Onsager's bound for 36 ions in an anisotropic harmonic trap

36 classical point ions move in three dimensions: 30 of kind A (charge q = 1) and 6 of kind B (charge q = 6). A pair at distance r has the energy qq′/r, and the trap gives each particle q(x² + 4y² + 4z²)/2. Enclose the lowest energy E₀.

Bounds are rounded outwards (lower ones down, upper ones up), and the balanced spring constants down. Gaps come from the printed bounds, and shares of the gap are rounded so that they add up.

Onsager's idea is to smear each charge over a ball of radius a. By Newton's theorem that can only lower the repulsions, and it adds the self-energy 3q²/(5a). The result is a charged fluid, whose energy is convex in its density, so it can't lie below the fluid's equilibrium.

The fluid. A uniform ellipsoid with charge Q = 66 cancels the trap if its semi-axes have the product 3Q/9 = 22 and its depolarizing factors are 1/9, 4/9 and 4/9. The semi-axes X, Y, Z = 5.75942, 1.95444, 1.95444 balance spring constants of 0.99999, 3.99999, 3.99999, just below the true ones, which keeps the bound valid. Its energy is 0.9Q² R_F(X², Y², Z²) = 3920.4 × 0.321866 ≈ 1261.84, with Carlson's elliptic integral.

Smearing also raises a particle's trap energy by (9/10)qa². The two costs are least at a³ = (1/3)q, when the ball has the fluid's density, and then total 0.9q²/a. The table uses the unrounded a.
kind | a | cost each | cost in all
A | 0.6934 | 1.29802 | 38.94
B | 1.2599 | 25.7159 | 154.30
Subtracting 193.24 gives E₀ ≥ 1068.60.

The best of 300 numerical descents gives 1068.60 ≤ E₀ ≤ 1070.78. Smearing adds 14.31 to each of its second moments Σqx², which the table compares with the fluid's.
axis | fluid's edge | farthest particle | fluid's moment | crystal's | smeared crystal's
x | 5.76 | 4.35 | 437.9 | 423.7 | 438.0
y | 1.95 | 1.33 | 50.42 | 36.65 | 50.96
z | 1.95 | 1.48 | 50.42 | 35.88 | 50.19

Overlapping balls account for 12.2% of the gap (uncertified, from unrounded values): 52 AA pairs within 1.39, the closest at 1.12 (2.1%); 44 AB pairs within 1.95, the closest at 1.59 (8.2%) and 5 BB pairs within 2.52, the closest at 2.20 (1.9%). The rest is the smeared crystal's energy above the fluid's. Relative to the correlation energy, 191.1, by which the crystal undercuts the 1261.84 of the fluid, the gap is 1.1%. Other shapes, each at its best size, do no better:
smearing | lower bound | gap
hollow spheres | 1058.9 | 6.2%
Gaussian clouds | 1062.05 | 4.6%
balls of one radius, 1.075 | 1055.8 | 7.8%

By the virial theorem the trap holds a third of E₀, so in any ground state its energy is between 356.20 and 356.93.